Density-matrix bounds for HMgAsH₂ as the Mg–As bond stretches, (4e, 5o)

The model geometry is Cs, with these bond lengths in Å: Mg–As 2.56; Mg–H1 1.72; As–H2, As–H3 1.52. Angles: As–Mg–H1 180°, H2–As–Mg 88°, H2–As–H3 92°. From there Mg–As is set to r = 2.2, 2.56, 3.1, 3.7, 4.4, 5.1 and 6.4 Å, the pieces moving rigidly. At each point H is the Coulomb Hamiltonian of 4 electrons in the 5 natural orbitals of a ¹A′ CASSCF/cc-pVDZ solution, with 22 inner orbitals (16 a′, 6 a″) kept full. This finite model is defined by its integrals in double precision, and its lower bounds say nothing about the continuum.

Orbitals at 2.56 Å (Cs labels; main atomic weights; outer means beyond the valence shells):
1 (a′): σ(Mg–As); As 4p 67%, Mg 3s 10%
2 (a′): on As; As 4p 66%, As 4s 29%
3 (a′): σ*(Mg–As); As 4p 23%, Mg 3s 18%, Mg 3p 15%, non-valence 31%
4 (a″): σ*(As–H); As 4p 47%, H2/H3 1s 32%, non-valence 20%
5 (a′): outer

E(r) is H's lowest singlet eigenvalue, in millihartree (mEh) from −2435.516 hartree. The correlation energy will mean its depth below the restricted Hartree–Fock solution of H that is reached from Φ, the closed-shell determinant of these orbitals with most weight in that state. How do the lower bounds hold up along this path, and do MP2 or coupled cluster fall below them?

Energy bounds are rounded outwards (lower ones down, upper ones up), and MP2, CCSD and CCSD(T) energies towards E. The bounds' gaps, and the percentages that follow, come from the printed numbers, and are rounded up where marked ≤.

⟨H⟩ is linear in the one- and two-electron density matrices (the moments), so its minimum under conditions that every state obeys is a lower bound, here certified in interval arithmetic. The minimizing moments are called the optimum. With annihilators a, occupations n = a†a and their total N, ⟨B†B⟩ ≥ 0 for any linear combination B of monomials aa (D), a†a† (Q) or a†a (G). For aaa (T1) or a†aa (T2), the three-electron terms cancel in ⟨B†B + BB†⟩ ≥ 0. The moments are spin-invariant, and obey the sum rules ⟨X(N − 4)⟩ = ⟨XS_z⟩ = 0 for X = 1 or a†a.

Full CI gives the trial state Ψ (¹A′), which is numerically exact, so the gaps below are the lower bounds' own slack.
r | natural occupations | weight of Φ | correlation energy | E ≤
2.2 Å | 1.99 1.96 0.02 0.02 0.02 | 0.97 | 29.1 | −3.086
2.56 Å | 1.98 1.96 0.03 0.02 0.01 | 0.97 | 29.9 | −29.825
3.1 Å | 1.97 1.94 0.06 0.02 0.01 | 0.96 | 33.3 | −12.320
3.7 Å | 1.97 1.81 0.19 0.02 0.01 | 0.89 | 45.1 | 15.155
4.4 Å | 1.97 1.55 0.45 0.02 0.01 | 0.76 | 68.3 | 34.468
5.1 Å | 1.97 1.30 0.70 0.02 0.01 | 0.64 | 94.5 | 41.475
6.4 Å | 1.97 1.08 0.92 0.01 0.01 | 0.53 | 129 | 43.846

Lower bounds, with each gap as a share of the correlation energy:
r | DQ | DQG | DQG+T1 | DQG+T1+T2
2.2 Å | −52.0 (168%) | −4.213 (3.9%) | −3.310 (0.77%) | −3.092 (0.021%)
2.56 Å | −77.9 (161%) | −31.068 (4.2%) | −30.054 (0.77%) | −29.829 (0.013%)
3.1 Å | −53.4 (123%) | −13.967 (4.9%) | −12.831 (1.5%) | −12.326 (0.018%)
3.7 Å | −5.6 (46%) | 13.201 (4.3%) | 14.461 (1.5%) | 15.151 (0.0089%)
4.4 Å | 19.28 (22%) | 32.41 (3.0%) | 33.748 (1.1%) | 34.466 (≤ 0.0030%)
5.1 Å | 28.56 (14%) | 39.568 (2.0%) | 40.883 (0.63%) | 41.473 (≤ 0.0022%)
6.4 Å | 32.09 (9.1%) | 42.115 (1.3%) | 43.323 (0.41%) | 43.845 (≤ 0.00078%)
mean seconds | 0.01 | 0.02 | 0.04 | 0.1

Next is the DQG optimum, uncertified. An eigenvalue is the least value of a condition's mean square over B with coefficients of norm 1 (– if above −10⁻⁵).
r | DQG gap | largest difference from Ψ's occupations | T1 eigenvalue | T2 eigenvalue | gap closed by T1
2.2 Å | 1.127 | 0.0039 | −0.0017 | −0.0039 | 80%
2.56 Å | 1.243 | 0.0047 | −0.0021 | −0.0047 | 82%
3.1 Å | 1.647 | 0.0032 | −0.0026 | −0.0053 | 69%
3.7 Å | 1.954 | 0.0070 | −0.0046 | −0.0074 | 64%
4.4 Å | 2.058 | 0.0030 | −0.0048 | −0.0090 | 65%
5.1 Å | 1.907 | 0.0065 | −0.0049 | −0.0096 | 69%
6.4 Å | 1.731 | 0.0052 | −0.0049 | −0.010 | 70%

At 2.56 Å, Ψ has the leading weights |22000⟩ 0.972, |20020⟩ 0.0062, |20200⟩ 0.0058 (digits are occupations of that point's natural orbitals, in order). The DQG optimum violates T2, for example on orbitals 1 [σ(Mg–As)] and 4 [σ*(As–H)]. For B = a†₄↓a₄↑a₁↑ (braces are anticommutators), {B†, B} = n₁↑n₄↑(1−n₄↓) + (1−n₁↑)(1−n₄↑)n₄↓ = n₄↓ + n₁↑n₄↑ − n₁↑n₄↓ − n₄↑n₄↓ has the rounded mean 0.0000 in Ψ, but −0.0006 in that optimum. Alone, this inequality gives E ≥ −31.017, closing 4.1% of the gap.

That optimum also violates T1, for example on orbitals 2 [on As], 3 [σ*(Mg–As)], 4 [σ*(As–H)] and 5 [outer]. Take B₁ = a₅↓a₅↑a₄↑, B₂ = a₄↑a₃↓a₃↑ and B₃ = a₄↑a₂↓a₂↑.
rounded mean of | Ψ | DQG
{B₁†, B₁} = n₄↑n₅↑n₅↓ + (1−n₄↑)(1−n₅↑)(1−n₅↓) = 1 − n₄↑ − n₅↑ − n₅↓ + n₄↑n₅↑ + n₄↑n₅↓ + n₅↑n₅↓ | 0.9816 | 0.9814
{B₂†, B₂} = n₃↑n₃↓n₄↑ + (1−n₃↑)(1−n₃↓)(1−n₄↑) | 0.9759 | 0.9776
{B₃†, B₃} = n₂↑n₂↓n₄↑ + (1−n₂↑)(1−n₂↓)(1−n₄↑) | 0.0096 | 0.0085
{B₁†, B₂} = [n₄↑ + (1−n₄↑)]a†₅↑a†₅↓a₃↓a₃↑ = a†₅↑a†₅↓a₃↓a₃↑ | 0.0059 | 0.0059
{B₁†, B₃} = [n₄↑ + (1−n₄↑)]a†₅↑a†₅↓a₂↓a₂↑ = a†₅↑a†₅↓a₂↓a₂↑ | −0.0573 | −0.0583
{B₂†, B₃} = [n₄↑ + (1−n₄↑)]a†₃↑a†₃↓a₂↓a₂↑ = a†₃↑a†₃↓a₂↓a₂↑ | −0.0753 | −0.0742
For B = B₁ + B₂ + 14B₃, the last column gives ⟨B†B + BB†⟩ = 0.9814 + 0.9776 + 196×0.0085 + 2×0.0059 − 28×0.0583 − 28×0.0742 = −0.0732, against 0.1381 in Ψ. Alone, this 3×3 block gives E ≥ −31.042, closing 2.1% of the gap.

At 4.4 Å, where the DQG gap is largest in mEh, Ψ has the leading weights |22000⟩ 0.762, |20200⟩ 0.220, |11101⟩ 0.0075. The DQG optimum violates T1, for example on orbitals 1 [on As], 2 [σ(Mg–As)], 3 [σ*(Mg–As)], 4 [σ*(As–H)] and 5 [partly outer As d]. Take B₁ = a₅↑a₄↑a₂↓, B₂ = a₅↓a₄↑a₂↑ and B₃ = a₄↑a₃↑a₁↓.
rounded mean of | Ψ | DQG
{B₁†, B₁} = n₂↓n₄↑n₅↑ + (1−n₂↓)(1−n₄↑)(1−n₅↑) = 1 − n₂↓ − n₄↑ − n₅↑ + n₂↓n₄↑ + n₂↓n₅↑ + n₄↑n₅↑ | 0.2232 | 0.2226
{B₂†, B₂} = n₂↑n₄↑n₅↓ + (1−n₂↑)(1−n₄↑)(1−n₅↓) | 0.2232 | 0.2210
{B₃†, B₃} = n₁↓n₃↑n₄↑ + (1−n₁↓)(1−n₃↑)(1−n₄↑) | 0.0049 | 0.0030
{B₁†, B₂} = [n₄↑ + (1−n₄↑)]a†₂↓a†₅↑a₅↓a₂↑ = a†₂↓a†₅↑a₅↓a₂↑ | −0.0027 | −0.0038
{B₁†, B₃} = −[n₄↑ + (1−n₄↑)]a†₂↓a†₅↑a₃↑a₁↓ = −a†₂↓a†₅↑a₃↑a₁↓ | −0.0254 | −0.0276
{B₂†, B₃} = −[n₄↑ + (1−n₄↑)]a†₂↑a†₅↓a₃↑a₁↓ = −a†₂↑a†₅↓a₃↑a₁↓ | 0.0138 | 0.0173
For B = B₁ − B₂ + 8B₃, the last column gives ⟨B†B + BB†⟩ = 0.2226 + 0.2210 + 64×0.0030 + 2×0.0038 − 16×0.0276 − 16×0.0173 = −0.0752, against 0.1382 in Ψ. Alone, this 3×3 block gives E ≥ 32.504, closing 4.6% of the gap.

That optimum also violates T2, for example on orbitals 1 [on As], 2 [σ(Mg–As)], 3 [σ*(Mg–As)] and 5 [partly outer As d]. Take B₁ = a†₅↑a₃↑a₁↑ and B₂ = a†₁↓a₂↓a₁↑.
rounded mean of | Ψ | DQG
{B₁†, B₁} = n₁↑n₃↑(1−n₅↑) + (1−n₁↑)(1−n₃↑)n₅↑ = n₅↑ + n₁↑n₃↑ − n₁↑n₅↑ − n₃↑n₅↑ | 0.2228 | 0.2208
{B₂†, B₂} = n₁↑(1−n₁↓)n₂↓ + (1−n₁↑)n₁↓(1−n₂↓) | 0.0061 | 0.0017
{B₁†, B₂} = [n₁↑ + (1−n₁↑)]a†₁↓a†₃↑a₅↑a₂↓ = a†₁↓a†₃↑a₅↑a₂↓ | 0.0254 | 0.0276
In the last column the cross term's size exceeds the Cauchy–Schwarz limit √(0.2208×0.0017) = 0.0194. For B = B₁ − 6B₂, ⟨B†B + BB†⟩ = 0.2208 + 36×0.0017 − 12×0.0276 = −0.0492, against 0.1376 in Ψ. Alone, this 2×2 block gives E ≥ 32.490, closing 3.9% of the gap.

At 6.4 Å, Ψ has the leading weights |22000⟩ 0.529, |20200⟩ 0.453, |11101⟩ 0.0083. The DQG optimum violates T2, for example on orbitals 1 [on As], 2 [σ(Mg–As)], 3 [σ*(Mg–As)] and 5 [partly outer As d]. Take B₁ = a†₁↓a₅↓a₂↑ and B₂ = a†₁↓a₃↓a₁↑.
rounded mean of | Ψ | DQG
{B₁†, B₁} = (1−n₁↓)n₂↑n₅↓ + n₁↓(1−n₂↑)(1−n₅↓) = n₁↓ − n₁↓n₂↑ − n₁↓n₅↓ + n₂↑n₅↓ | 0.4556 | 0.4558
{B₂†, B₂} = n₁↑(1−n₁↓)n₃↓ + (1−n₁↑)n₁↓(1−n₃↓) | 0.0070 | 0.0009
{B₁†, B₂} = [(1−n₁↓) + n₁↓]a†₂↑a†₅↓a₃↓a₁↑ = a†₂↑a†₅↓a₃↓a₁↑ | 0.0373 | 0.0386
In the last column the cross term's size exceeds the Cauchy–Schwarz limit √(0.4558×0.0009) = 0.0203. For B = B₁ − 8B₂, ⟨B†B + BB†⟩ = 0.4558 + 64×0.0009 − 16×0.0386 = −0.1042, against 0.3068 in Ψ. Alone, this 2×2 block, the better of two tried, gives E ≥ 42.173, closing 3.4% of the gap.

MP2, CCSD (iterated from the CISD amplitudes) and CCSD(T) are floating-point values for the same H, on the restricted Hartree–Fock solution that Φ relaxes to. A value below a lower bound is marked with the first rung that shows it. Unmarked values lie above E.
r | HOMO–LUMO gap (hartree) | MP2 | CCSD | CCSD(T)
2.2 Å | 0.64 | 4.6 | −3.025 | −3.047
2.56 Å | 0.64 | −21.7 | −29.750 | −29.781
3.1 Å | 0.45 | −1.5 | −12.219 | −12.264
3.7 Å | 0.30 | 36.1 | 15.156 | 15.141 < DQG+T1+T2
4.4 Å | 0.22 | 70.0 | 34.390 < DQG+T1+T2 | 34.369 < DQG+T1+T2
5.1 Å | 0.16 | 90.0 | 41.292 < DQG+T1+T2 | 41.27 < DQG+T1+T2
6.4 Å | 0.11 | 93.1 | 43.55 < DQG+T1+T2 | 43.52 < DQG+T1+T2
CCSD(T) is below this H's exact energy at 3.7 Å, 4.4 Å, 5.1 Å and 6.4 Å, at 6.4 Å by at least 43.845 − 43.52 = 0.325 mEh (0.25% of the correlation energy). CCSD is below this H's exact energy at 4.4 Å, 5.1 Å and 6.4 Å, at 6.4 Å by at least 43.845 − 43.55 = 0.295 mEh (0.23% of the correlation energy).

One point's lower bound and another's upper bound enclose E(6.4 Å) − E(2.56 Å), which the trial energies put at 73.671.
conditions | at least | at most | width over that
DQG | 42.115 − (−29.825) = 71.94 | 43.846 − (−31.068) = 74.914 | 4.0%
DQG+T1 | 43.323 − (−29.825) = 73.148 | 43.846 − (−30.054) = 73.9 | 1.0%
DQG+T1+T2 | 43.845 − (−29.825) = 73.67 | 43.846 − (−29.829) = 73.675 | 0.0068%
DQG proves that 2.56 Å is the lowest of these points in this orbital space, whereas DQ cannot rule out 2.2 Å or 3.1 Å.